Grand potential of free fermions on the bisected hexagonal lattice at T = 1/2

The infinite bisected hexagonal lattice has sites A to F in each cell (r₁,r₂). The bonds are A–B, A–C, A–E, A–E(0,−1), A–E(1,−1), A–F(0,−1), B–D(−1,0), B–E, B–E(0,−1), C–D, C–E, C–E(1,−1), D–E, D–E(1,0), D–E(1,−1), D–F, E–F, E–F(−1,0) and their translates, where a bare letter means cell 0. Spinless fermions hop with the one-particle matrix h, whose elements are −1 on every bond, with site energies −1 on A, D, E and 1 on B, C, F measured from the chemical potential. With Boltzmann's constant 1, bound W = −T ln 2 − Ω, where Ω is the grand potential per site.

Bounds are rounded outwards (lower ones down, upper ones up), and the gaps between them come from the printed numbers.

Over h's eigenvalues ε, Ω = ⟨ε⟩/2 − T⟨ln 2cosh(ε/2T)⟩. So W is the mean of g(x) = (1/2) ln cosh(√x) over the spectrum of x = h². As a sum of T ln(1 + x/ν²) over Matsubara frequencies ν, g has derivatives of alternating sign. The absolute entries of h map the site weights (4, 3, 3, 4, 6, 3) to (31, 23, 23, 31, 48, 23), at most 8 times as much, so x ≤ 64.

Summing the squares in a row of hᵏ gives the diagonal of h²ᵏ.
At A and D, h²: 7×1² = 7; h⁴: 7² + 3×4² + 3×3² + 3×2² + 21×1² = 157; h⁶: 3×28² + 25² + 3×16² + 3×15² + 18×7² + 6×5² + 6×3² + 9×1² = 5515.
At B, C and F, h²: 5×1² = 5; h⁴: 5² + 8×2² + 16×1² = 73; h⁶: 2×22² + 2×16² + 2×9² + 4×7² + 4×5² + 4×4² + 13×3² + 4×2² + 14×1² = 2149.
At E, h²: 13×1² = 13; h⁴: 13² + 6×4² + 6×3² + 6×2² + 6×1² = 349; h⁶: 49² + 6×28² + 6×22² + 6×15² + 6×9² + 6×7² + 30×3² = 12409.

For k = 0, 1, …, the moments mₖ = ⟨xᵏ⟩ begin 1, 7, 147, 4981, 200003, 8653957, 390655581, 18135482659. The means of (64 − x)xᵏ begin 57, 301, 4427, 118781, 4146235, 163197667.

A Gauss, Radau or Lobatto rule replaces the spectrum by a few weighted nodes with the same moments up to order K, fixing none, one or both ends of x's range as nodes. The others are the roots of a polynomial that is orthogonal under the weight which vanishes at those ends. The rule integrates a Hermite interpolant of g, whose remainder has one sign, so rules with a node at 0 give lower bounds and the others upper bounds.
K = 1: Lobatto gives (57/64) g(0) + (7/64) g(64), so W ≥ 0.399.
   Gauss gives g(7), so W ≤ 0.979.
K = 2: Radau gives (2/3) g(0) + (1/3) g(21), so W ≥ 0.648.
   Radau gives 0.9707 g(301/57) + (98/3347) g(64) ≈ 0.784 + 0.107, so W ≤ 0.891.
K = 3: Lobatto gives 0.57085 g(0) + 0.41519 g(4427/301) + 0.013962 g(64) ≈ 0 + 0.652 + 0.051, so W ≥ 0.703.
   Gauss, from the roots of 49x² − 1976x + 6629, gives 0.8996 g(3.693) + 0.1004 g(36.63) ≈ 0.5621 + 0.2690, so W ≤ 0.832.
K = 4: Radau, from the roots of 6629x² − 333907x + 2295040, gives 0.40616 g(0) + 0.53129 g(8.212) + 0.062549 g(42.16) ≈ 0 + 0.578 + 0.181, so W ≥ 0.759.
   Radau, from the roots of 80869x² − 2718995x + 8077376, gives 0.8699 g(3.293) + 0.12444 g(30.329) + 0.005639 g(64) ≈ 0.499 + 0.300 + 0.021, so W ≤ 0.820.
K = 5: Lobatto, from the roots of 252418x² − 11283957x + 66350881, gives 0.3539 g(0) + 0.56705 g(6.9654) + 0.07641 g(37.74) + 0.002604 g(64) ≈ 0 + 0.5532 + 0.2082 + 0.0095, so W ≥ 0.770.
   Gauss, from the roots of 466077x³ − 30928507x² + 461871104x − 1008136736, gives 0.7909 g(2.626) + 0.16735 g(18.01) + 0.041737 g(45.72) ≈ 0.382 + 0.297 + 0.127, so W ≤ 0.806.

Gaps are relative to the last row's midpoint, W ≈ 0.793, and some odd K are skipped.
K | W ≥ | W ≤ | gap/W
6 | 0.783 | 0.803 | 2.5%
7 | 0.786 | 0.798 | 1.5%
8 | 0.7901 | 0.7965 | 0.81%
10 | 0.7921 | 0.7945 | 0.30%
12 | 0.79288 | 0.79370 | 0.10%
14 | 0.79315 | 0.79346 | 0.039%
16 | 0.79325 | 0.79337 | 0.015%
18 | 0.793281 | 0.793327 | 0.0058%
20 | 0.793293 | 0.793311 | 0.0023%
These rules and 20 exact moments took 0.5 s. The high-temperature series begins 7/4 − 49/8 + 4981/90 − 3400051/5040 ≈ −623.6, with growing terms. At K = 8, knowing only x ≤ 128 gives W ≤ 0.7972, and having no ceiling W ≤ 0.7977, which multiply the gap by 1.1 and 1.2.

Now reverse the hopping's sign on the A–E(0,−1) and D–F bonds.
At A, h²: 7×1² = 7; h⁴: 7² + 2×4² + 3² + 2² + 23×1² = 117.
At B, h²: 5×1² = 5; h⁴: 5² + 5×2² + 16×1² = 61; h⁶: 2×18² + 2×12² + 7² + 4×5² + 5×3² + 8×2² + 27×1² = 1189.
At C, h²: 5×1² = 5; h⁴: 5² + 7×2² + 16×1² = 69; h⁶: 22² + 20² + 16² + 14² + 3×5² + 10×3² + 2×2² + 24×1² = 1533.
At D, h²: 7×1² = 7; h⁴: 7² + 4² + 3² + 5×2² + 23×1² = 117.
At E, h²: 13×1² = 13; h⁴: 13² + 3×4² + 2×3² + 6×2² + 10×1² = 269.
At F, h²: 5×1² = 5; h⁴: 5² + 4×2² + 16×1² = 57; h⁶: 16² + 14² + 12² + 9² + 7² + 6² + 5² + 6×3² + 2×2² + 28×1² = 877.
The moments become 1, 7, 115, 2597, 67651, 5705711/3, …, first differing at m₂. With the same K for both models, it takes K = 6 to prove that this lowers Ω, by W ≥ 0.804 against the old bound, W ≤ 0.803.